²⁴Ne in the d5/2–s1/2–d3/2 shell model with a surface delta force, spin 0

²⁴Ne is modelled as two protons and six neutrons outside an inert ¹⁶O core, in the finite basis of the orbits 0d5/2, 1s1/2 and 0d3/2 at ε = 0, 0.9 and 5.1 MeV. They interact only through the surface delta force −4πA δ(Ω₁₂), with all radial integrals set to 1 and A = 0.7 MeV. Bound E, the lowest of the 355 levels with spin I = 0.

Bounds are rounded outwards (lower ones down, upper ones up). Gaps come from the printed numbers, and each set of other percentages is rounded to sum to 100%, counting any unlisted rest.

Diagonal elements of the interaction V, in MeV:
d5/2–d5/2, J = 0…5: −2.10, −1.14, −0.48, −0.64, −0.20, −1.00
d5/2–s1/2, J = 2, 3: −0.56, −1.40 (T = 0) and −0.84, 0 (T = 1)
d5/2–d3/2, J = 1…4: −2.52, −1.00, −0.52, −1.00 (T = 0) and 0, −0.24, 0, −0.80 (T = 1)
s1/2–s1/2, J = 0, 1: −0.70, −0.70
s1/2–d3/2, J = 1, 2: −1.40, −0.84 (T = 0) and 0, −0.56 (T = 1)
d3/2–d3/2, J = 0…3: −1.40, −0.84, −0.28, −0.84
Between J = 0 pairs in d5/2, s1/2, d3/2, V ≈ [−2.10, −1.21, −1.71; −1.21, −0.70, −0.99; −1.71, −0.99, −1.40].

Average over all determinants of protons (d5/2)², neutrons (d5/2)⁶. Pair counts times means of the unrounded V, isospin 0 then 1, are 7·(−0.900) + 21·(−0.420) for d5/2–d5/2. With Σε = 0, this centroid, taken without regard to spin, is −15.12.

H is the sum over 28 pairs of V + (ε₁ + ε₂)/7, whose lowest eigenvalues, with their (J, T), are at least −3.765 (0, 1), −3.708 (1, 0), −2.227 (3, 0) and −2.000 (2, 1). So E ≥ 28·(−3.765) ≥ −105.42. By Yang's bound one pair state holds at most 8·18/(2·24) = 3 pairs, so filling the multiplets gives E ≥ 9·(−3.765) + 9·(−3.708) + 10·(−2.227) ≥ −89.53.

Minimizing ⟨H⟩ over two-body density matrices that obey necessary conditions gives a lower bound. Coupled to good angular momentum, the matrix has 63 entries, with ⟨I²⟩ = 0 and ⟨T²⟩ ≥ 6. D, Q and G require ⟨O†O⟩ ≥ 0 for O = aa, a†a† and a†a, and T1 and T2 require ⟨O†O + OO†⟩ ≥ 0 for a†a†a† and a†a†a, in blocks labelled by the rank and isospin of O. Where a row's optimum clearly violates a block not yet imposed, one is named. The last row gives up isospin averaging, to fix exactly Z = 2 valence protons.
conditions | blocks, largest size | E ≥ | gap | violated eigenvalue | time
D | 10, 5 | −69.85 | 721% | G(1, 0): −3.3 | 20 ms
DQ | 20, 5 | −69.80 | 720% | G(1, 0): −3.0 | 20 ms
DG | 22, 8 | −28.71 | 104% | T2(3/2, 1/2): −0.19 | 60 ms
DQG | 32, 8 | −28.71 | 104% | T2(3/2, 1/2): −0.19 | 70 ms
+T1 | 45, 22 | −27.93 | 92% | T2(3/2, 1/2): −0.15 | 0.1 s
+T2 | 60, 66 | −23.96 | 33% | – | 0.7 s
+sharp Z | 64, 130 | −22.35 | 8.4% | – | 16 s
From above, diagonalization (7,562 states, 0.2 s) gives −21.79. So −22.35 ≤ E ≤ −21.79 MeV, with the lower bound from the +sharp Z row, whose own certificate isn't printed. Gaps to that upper bound are shares of 6.67 MeV, the trial state's gain below the centroid.

In the trial state, the DQG certificate's squares make up its gap of 6.92 MeV (G 57%, D 43%). Of its 12 G blocks, these matter most. Listed, from unrounded values, are the lowest eigenvalue at the DQ optimum, the MeV lost if the block is dropped, its squares' value in the trial state, and the main transitions in its leading square (where that is well determined).
block | eigenvalue | loss | value | transitions
(3, 0) | −1.49 | 4.6 | 0.65 | 25% d5/2→s1/2, 25% s1/2→d5/2, 23% d3/2→d5/2
(1, 0) | −3.00 | 4.3 | 0.14 | –
(2, 1) | −0.32 | 1.8 | 1.95 | 37% d3/2→s1/2, 18% s1/2→d5/2, 17% d3/2→d5/2
(2, 0) | −1.63 | 1.5 | 0.41 | 59% d3/2→d5/2, 22% d3/2→s1/2, 7% s1/2→d3/2
(1, 1) | −0.83 | 0.68 | 0.77 | 64% d3/2→d5/2, 11% d5/2→d5/2, 10% s1/2→s1/2

The orbits' occupations (uncertified), and the number of pairs in the fullest J = 0 isotriplet:
optimum | d5/2 | s1/2 | d3/2 | pairs
DQ | 4.34 | 2.00 | 1.66 | 17.79
DQG | 5.47 | 1.76 | 0.77 | 2.64
+T1 | 5.24 | 1.59 | 1.17 | 2.15
+T2 | 5.90 | 1.55 | 0.55 | 1.83
diagonalization | 6.24 | 1.37 | 0.38 | 2.30

With ⟨H⟩ ≤ −21.79 added, the last rung proves that the lowest state has, on average, 5.25 to 6.99 nucleons in d5/2, 0.67 to 2.23 in s1/2 and 0.13 to 0.93 in d3/2. So d5/2 holds at least 1.01 fewer than the 8 of simple filling.